A one-dimensional complex A₂BC with contact forces

The real line holds two bosons A of mass 2 and charge −1, one particle B of mass 2 and charge 1 and one particle C of mass 9 and charge 4. H = Σpᵢ²/2mᵢ + Σgᵢⱼδ(xᵢ − xⱼ) over six pairs (ħ = 1), with the charges' products g(AA) = 1, g(AB) = −1, g(AC) = −4 and g(BC) = 4. Is A₂BC stable, and where is the bottom E of its spectrum?

Decimal bounds are rounded outwards (lower ones down, upper ones up). Percentages come from the printed bounds.

A pair of reduced mass μ has the cusp exp(−κ|x|), with κ = −μg: κ(AA) = −1 × 1 = −1, κ(AB) = 1 × 1 = 1, κ(AC) = 4 × 18/11 = 72/11 and κ(BC) = −4 × 18/11 = −72/11. So AB is bound at −½ × 1 × 1 = −1/2 and AC is bound at −½ × 72/11 × 4 = −144/11.

Hall–Post: the internal kinetic energy is the sum of the pairs' relative ones with weights (mᵢ + mⱼ)/15, and each weight divides that pair's energy. Dropping the AA and BC repulsion leaves E ≥ −2 × (1/2)/(4/15) − 2 × (144/11)/(11/15) = −19095/484 ≥ −39.4525.

Barta: E is at least the least Hψ/ψ of any positive ψ. The product ψ of the six cusps cancels every δ, and decays in each gap at the rate a = Σκ of the pairs spanning it. With vᵢ = −∂ᵢ ln ψ/mᵢ, the six orderings up to reflection have
ordering | a | v | Hψ/ψ = −Σ½mv²
AABC | 72/11, 166/11, 72/11 | −36/11, −47/11, 47/11, 8/11 | −1296/121 − 2209/121 − 2209/121 − 288/121 = −6002/121
AACB | 72/11, 166/11, −50/11 | −36/11, −47/11, 24/11, −25/11 | −1296/121 − 2209/121 − 2592/121 − 625/121 = −6722/121
ABAC | 72/11, 0, 72/11 | −36/11, 36/11, −36/11, 8/11 | −1296/121 − 1296/121 − 1296/121 − 288/121 = −4176/121
ABCA | 72/11, 0, 72/11 | −36/11, 36/11, −8/11, 36/11 | −1296/121 − 1296/121 − 288/121 − 1296/121 = −4176/121
ACAB | 72/11, 0, −50/11 | −36/11, 8/11, 25/11, −25/11 | −1296/121 − 288/121 − 625/121 − 625/121 = −2834/121
BAAC | −50/11, 0, 72/11 | 25/11, −25/11, −36/11, 8/11 | −625/121 − 625/121 − 1296/121 − 288/121 = −2834/121
The least value, in AACB, proves E ≥ −6722/121 ≥ −55.5538. The rate between B and A₂C is −50/11, so ψ is not normalizable and is no trial state.

The v need not be a gradient. Squaring ∂ᵢ + mᵢvᵢ proves E ≥ −max Σ½mv² whenever the separation speeds of two neighbours, before and after their exchange, add up to at least −2g: −2 for AA, 2 for AB, 8 for AC and −8 for BC. The optimum rounds to this, with v reversed and negated in mirror images.
ordering | v | Σ½mv²
AABC | −1.46, −2.46, 3.93, 0 | 23.6281
AACB | −2.33, −3.33, 1.26, 0 | 23.662
ABAC | −2.62, 1.16, −3.23, 1.05 | 23.60415
ABCA | −2.48, 2.48, −0.68, 3.04 | 23.6232
ACAB | −3.49, −0.06, 3.35, 0.39 | 23.5709
BAAC | −0.47, −2.25, −3.25, 1.32 | 23.6867
In ACAB, for instance, AC has 3.43 + 4.57 = 8 with CAAB, CA has 3.41 + 4.59 = 8 with AACB and AB has −2.96 + 4.96 = 2 with ACBA. Hence E ≥ −23.6867.

For an upper bound, let the rate in a gap depend freely on the two groups that it separates: a = 6.1 for A–ABC, 0.01 for B–A₂C, 12.4 for C–A₂B, 12.5 for A₂–BC and 6 for AB–AC.
ordering | probability | v | Σ½mv² | contacts Σga
AABC | 0.0002 | −3.05, −3.2, 0.05, 62/45 | 28.09 | 6.1 − 12.5 + 49.6 = 43.2
AACB | 0.2431 | −3.05, −3.2, 1249/900, 0.005 | 28.21 | 6.1 − 50 + 0.04 = −43.86
ABAC | 0.0004 | −3.05, 0.05, −3.2, 62/45 | 28.09 | −6.1 − 6 − 49.6 = −61.7
ABCA | 0.0008 | −3.05, 0.05, −1/90, 3.05 | 18.61 | −6.1 + 24 − 24.4 = −6.5
ACAB | 0.5064 | −3.05, 1/90, 2.995, 0.005 | 18.27 | −24.4 − 24 − 0.01 = −48.41
BAAC | 0.2491 | −0.005, −2.995, −3.2, 62/45 | 27.75 | −0.01 + 6 − 49.6 = −43.61
The unrounded entries give E ≤ −23.0051, and sums of 3, 8 and 24 such functions, with identical particles told apart and then symmetrized, give −23.0757, −23.1531 and −23.1790 (1.4 s).

Against E ≤ −23.1790, relative gaps are 70% for Hall–Post, 140% for Barta and 1.9% for the unrounded v, whose bound is −23.6267 (20 ms). Dropping the AA repulsion lowers that to −26.502. Dropping the BC repulsion lowers that to −25.861.

The same bound on the fragments gives thresholds of at least −23.4784 for B + A₂C, −299/22 for AB + AC, at least −13.1008 for A + ABC, at least −0.8889 for C + A₂B and 0 for A₂ + BC. The upper bound is not below the value for B + A₂C, so stability is left open.